Order of two Bloch levels at Γ in a simple cubic lattice with space group Pn3̄n

A particle in the infinite continuum has H = −∇² + V, with

V = −0.8 C₁ + 0.4 C₂
C₁ = sin 3x sin y + sin 3x sin z + cyclic
C₂ = sin 4x sin 2y cos z − sin 4x cos y sin 2z + cyclic

Lengths are in units of a/2π and energies of (2πħ/a)²/2m, for a cube of side a. Reciprocal vectors G = (h, j, l) have integer entries, and |G|² = h² + j² + l².

At Bloch vector k = (0, 0, 0), sector A is even under (x, y, z) → (y + π, x + π, z + π), (−x, y + π, z + π) and (x + π, z + π, y + π). Sector B is odd under (−y, −x, z + π), (x + π, −z, −y) and (−x, y + π, z + π). Bound their lowest levels, E_A and E_B, and Δ = E_B − E_A. “+ cyclic” adds the two images, under x → y → z → x, of all the terms before it in its sum.

Bounds are rounded outwards (lower ones down, upper ones up), and each term in a sum's upper bound is rounded up. Percentages and bounds on Δ come from the printed numbers.

Term by term V ≥ −(0.8×6 + 0.4×6) = −7.2, and subdividing the cell proves V ≥ v = −2.71.

Sector A has symmetrized waves of kinetic energy 0, 2, 4, …, of which three are needed.

function | kinetic energy t | mean square
f₁ = 1 | 0 | 1
f₂ = sin 3x sin y + sin 3x sin z + cyclic | 10 | 3/2
f₃ = sin 4x sin 2y cos z − sin 4x cos y sin 2z + cyclic | 21 | 3/4

C₁f₁ = f₂
C₂f₁ = f₃
Vf₁ = −0.8 f₂ + 0.4 f₃

So f₁ has energy θ = 0, and squared couplings (after normalization) w₂ = 0.8²×(3/2) = 0.96 and w₃ = 0.4²×(3/4) = 0.12. W = V − v is nonnegative with mean 2.71 in f₁, so Cauchy–Schwarz gives W ≥ |Wf₁⟩⟨Wf₁|/⟨f₁, Wf₁⟩ (Aronszajn). This rank-one term lifts the lowest level of −∇² + v from −2.71 to at least E, for any E between that and the next level, −0.71, at which Σ w/(t + v − E) ≤ 2.71²/(E + 2.71) − 2.71. At E = −0.72 the left side is 0.96/8.01 + 0.12/19.01 ≤ 0.120 + 0.007 = 0.127 and the right is at least 0.98, so E_A ≥ −0.72. V averages 0 in f₂, so f₁ + u f₂ has energy (−2.4 u + 15 u²)/(1 + 1.5 u²), and u = 0.079 gives E_A ≤ −0.09.

Sector B starts at t = 1, 3, 5, …, of which nine are needed.

function | t | mean square
g₁ = sin x + sin y + sin z | 1 | 3/2
g₂ = cos 2x sin y + cos 2x sin z + cyclic | 5 | 3/2
g₃ = sin 3x + sin 3y + sin 3z | 9 | 3/2
g₄ = sin 3x sin y sin z + cyclic | 11 | 3/8
g₅ = sin 3x cos 2y + sin 3x cos 2z + cyclic | 13 | 3/2
g₆ = cos 3x sin 2y cos z − cos 3x cos y sin 2z + cyclic | 14 | 3/4
g₇ = cos 4x sin y + cos 4x sin z + cyclic | 17 | 3/2
g₈ = sin 4x cos 3y cos z − sin 4x cos y cos 3z + cyclic | 26 | 3/4
g₉ = cos 5x sin 2y cos z − cos 5x cos y sin 2z + cyclic | 30 | 3/4

C₁g₁ = (1/2) g₂ + g₃ + 2 g₄ − (1/2) g₅ − (1/2) g₇
C₂g₁ = (1/2) g₆ − (1/2) g₈ − (1/2) g₉
Vg₁ = −0.4 g₂ − 0.8 g₃ − 1.6 g₄ + 0.4 g₅ + 0.2 g₆ + 0.4 g₇ − 0.2 g₈ − 0.2 g₉

Here θ = 1, and w₂ = 0.4² = 0.16, w₃ = 0.8² = 0.64, w₄ = 1.6²/4 = 0.64, w₅ = 0.4² = 0.16, w₆ = 0.2²/2 = 0.02, w₇ = 0.4² = 0.16, w₈ = 0.2²/2 = 0.02 and w₉ = 0.2²/2 = 0.02. Now W has mean 2.71, and E = 0.28 lies between −1.71 and 0.29. The sum is 0.16/2.01 + 0.64/6.01 + 0.64/8.01 + 0.16/10.01 + 0.02/11.01 + 0.16/14.01 + 0.02/23.01 + 0.02/27.01 ≤ 0.080 + 0.107 + 0.080 + 0.016 + 0.002 + 0.012 + 0.001 + 0.001 = 0.299, against 2.71²/1.99 − 2.71 ≥ 0.98, so E_B ≥ 0.28. V averages 0 in g₃, so g₁ + u g₃ has energy (1 − 1.6 u + 9 u²)/(1 + u²), and u = 0.099 gives E_B ≤ 0.93.

So far 0.37 ≤ Δ ≤ 1.65, which already puts A lower. Now let P project on a sector's n functions of least kinetic energy, listed above or not. Ritz's upper bound ignores the rest. Schur's lower bound keeps the couplings to them, but lowers V to −2.71 among them. Aronszajn's lowers W = V + 2.71 ≥ 0 to WP(PWP)⁻¹PW, and also bounds the second level, which Temple's inequality needs.

sector | n | Ritz (upper) | Schur | Aronszajn | Temple | (upper − best lower)/splitting | time
A | 1 | 0.00 | −0.72 | −0.72 | no bound | 79% | 4 ms
A | 3 | 0.00 | −0.14 | −0.13 | −0.69 | 14% | 4 ms
A | 7 | −0.0967 | −0.1034 | −0.1034 | −0.1649 | 0.74% | 5 ms
A | 17 | −0.10227 | −0.10242 | −0.10242 | −0.10504 | 0.017% | 6 ms
A | 38 | −0.1024030 | −0.1024054 | −0.1024054 | −0.1024766 | 0.00026% | 10 ms
B | 1 | 1.00 | 0.28 | 0.28 | no bound | 79% | 4 ms
B | 3 | 0.97 | 0.74 | 0.75 | 0.05 | 24% | 5 ms
B | 7 | 0.821 | 0.803 | 0.804 | 0.688 | 1.9% | 5 ms
B | 17 | 0.8074 | 0.8062 | 0.8062 | 0.7923 | 0.13% | 7 ms
B | 38 | 0.8063835 | 0.8063794 | 0.8063794 | 0.8062704 | 0.00045% | 11 ms

Hence 0.9087824 ≤ Δ ≤ 0.9087889, and A is lower. Among all the levels at this k (uncertified), E_A is band 1 and E_B is band 2.

First-order perturbation theory gives Δ = 1. Second order gives 0 − 0.96/10 − 0.12/21 ≈ −0.101714 for A, which is provably too high, by about 0.076% of |Δ|. For B it gives 1 − 0.16/4 − 0.64/8 − 0.64/10 − 0.16/12 − 0.02/13 − 0.16/16 − 0.02/25 − 0.02/29 ≈ 0.789639, which is provably too low, by about 1.8% of |Δ|.

Against E_A ≈ −0.102405 (from a more precise calculation), at n = 7 the Ritz value, −0.096764, is 0.005641 too high and the Schur bound, −0.103363, is 0.000958 too low. The omitted part of the state has mean kinetic energy 21 and mean potential 0.4 (uncertified), where the bound assumes −2.71. Giving every omitted function the least of their kinetic energies, 14, makes the Schur bound −0.107515, which multiplies its error by 5.3. Using the floor −7.2 instead makes the Schur bound −0.105540, which multiplies its error by 3.3.